A parabolic quantum dot with Dresselhaus coupling in a magnetic field

An electron in the continuum plane has H = ½π² + ½r² + 0.75(σ_xπ_x − σ_yπ_y) − 0.1σ_z, with π = p + 0.75(−y, x) for a field B = 1.5, Pauli matrices σ and ħ = m = e = 1. Enclose E, the lowest level with J = L_z − σ_z/2 = −5/2.

Bounds, including intermediate ones, are rounded outwards (lower ones down, upper ones up). Relative gaps and percentages come from the printed numbers.

The Fock–Darwin frequencies are Ω = √(1 + 0.5625) = 1.25 and Ω ± B/2 = 2 and 0.5. With n₊ and n₋ circular quanta, L_z = n₊ − n₋ and the energy is 1.25 + 2n₊ + ½n₋ − 0.1σ_z. The coupling raises n₊ while turning ↓ to ↑, with the squared element (0.75·2)²(n₊ + 1)/1.25 = 1.8(n₊ + 1), and raises n₋ while turning ↑ to ↓, with 0.1125(n₋ + 1). The sector is a chain with energies aᵢ and bonds bᵢ from i to i + 1:
i | n₊, n₋, spin | aᵢ | bᵢ²
0 | 0, 2, ↑ | 2.15 | 0.3375
1 | 0, 3, ↓ | 2.85 | 1.8
2 | 1, 3, ↑ | 4.65 | 0.45
3 | 1, 4, ↓ | 5.35 | 3.6
4 | 2, 4, ↑ | 7.15 | 0.5625
5 | 2, 5, ↓ | 7.85 | 5.4
6 | 3, 5, ↑ | 9.65 | 0.675
7 | 3, 6, ↓ | 10.35 | 7.2

Read as a gauge field, the coupling costs 0.5625, and the diamagnetic inequality gives H ≥ 1 − 0.5625 − 0.1 = 0.3375. Completing a square on each mode instead leaves 1.25 + 0.1 − 0.9 for ↓ and 1.25 − 0.1 − 0.225 for ↑, so H ≥ 0.45.

Cutting the chain gives upper bounds. For lower bounds, Cauchy–Schwarz trades each bond b of the tail for shifts −w and −b²/w of its two sites. If the tail then stays above ε, there are at most as many levels below ε as negative pivots dᵢ = aᵢ − ε − bᵢ²/dᵢ₊₁.

Keep 3 sites, with w alternating between 0.15 and 0.72 from b₂ on. Site 3 becomes 5.35 − 0.72 − 0.45/0.15 ≥ 1.630, and site 4 becomes 7.15 − 0.15 − 3.6/0.72 ≥ 2.000. Every two sites these rise by 1.8 and 0. At ε = 1.606:
  d₂ = 3.044 − 0.15 ≈ 2.894
  d₁ = 1.244 − 1.8/2.894 ≈ 0.622
  d₀ = 0.544 − 0.3375/0.622 ≈ 0.0014
With no negative pivots, E ≥ 1.606. The plain cut at ε = 1.620 has
  d₂ = 3.03
  d₁ = 1.23 − 1.8/3.03 ≈ 0.63594
  d₀ = 0.53 − 0.3375/0.63594 ≈ −0.00071
With one negative pivot, E ≤ 1.620.

Keep 6 sites, with w alternating between 0.72 and 0.085 from b₅ on. Site 6 becomes 9.65 − 0.085 − 5.4/0.72 ≥ 2.0650000, and site 7 becomes 10.35 − 0.72 − 0.675/0.085 ≥ 1.6888235. Every two sites these rise by 0 and 1.2. At ε = 1.6070473:
  d₅ = 6.2429527 − 0.72 ≈ 5.52295
  d₄ = 5.5429527 − 0.5625/5.52295 ≈ 5.441105
  d₃ = 3.7429527 − 3.6/5.441105 ≈ 3.08132239
  d₂ = 3.0429527 − 0.45/3.08132239 ≈ 2.896911506
  d₁ = 1.2429527 − 1.8/2.896911506 ≈ 0.621601307
  d₀ = 0.5429527 − 0.3375/0.621601307 ≈ 0.00000017
With no negative pivots, E ≥ 1.6070473. The plain cut at ε = 1.6070535 has
  d₅ = 6.2429465
  d₄ = 5.5429465 − 0.5625/6.242947 ≈ 5.4528448
  d₃ = 3.7429465 − 3.6/5.4528448 ≈ 3.08274066
  d₂ = 3.0429465 − 0.45/3.08274066 ≈ 2.896972495
  d₁ = 1.2429465 − 1.8/2.896972495 ≈ 0.621608188
  d₀ = 0.5429465 − 0.3375/0.621608188 ≈ −0.000000016
With one negative pivot, E ≤ 1.6070535.

In exact arithmetic, with gaps relative to the oscillator energy 1.25:
sites | first w | lower | upper | relative gap | seconds
1 | 0.6 | 1.54 | 2.16 | 0.50 | 0.04
2 | 0.72 | 1.55 | 1.83 | 0.22 | 0.04
3 | 0.15 | 1.606 | 1.620 | 0.011 | 0.04
4 | 0.72 | 1.6067 | 1.6094 | 0.0022 | 0.04
5 | 0.11 | 1.607043 | 1.607100 | 4.6e-5 | 0.04
6 | 0.72 | 1.6070473 | 1.6070535 | 5.0e-6 | 0.04
8 | 0.72 | 1.6070477798 | 1.6070477855 | 4.6e-9 | 0.05

The eigenstate's weights on sites 0 to 5 are about 0.4829, 0.4218, 0.0904, 0.0043, 5.2e-4 and 9.5e-6 (uncertified). They give ⟨σ_z⟩ ≈ 0.148. Second-order perturbation theory from site 0 gives 2.15 − 0.3375/0.7 ≈ 1.6679, which is above the best upper bound by 4.9% of 1.25.

The lowest level at six values of J:
J | without the coupling | lower | upper
3/2 | 3.35 | 2.13811 | 2.13812
1/2 | 1.35 | 0.62438 | 0.62439
−1/2 | 1.15 | 0.83493 | 0.83494
−3/2 | 1.65 | 1.20654 | 1.20655
−5/2 | 2.15 | 1.60704 | 1.60705
−7/2 | 2.65 | 2.02260 | 2.02261
Of these, J = 1/2 is the lowest. Any other J has n₊ ≥ 2 or n₋ ≥ 4, so its quanta carry at least 2. Completing squares with a share 0.65 of that energy absorbs the coupling, and leaves at least 1.25 + 0.35·2 + min(0.1 − 0.9/0.65, −0.1 − 0.225/0.65) ≥ 0.665, so J = 1/2 is the ground state.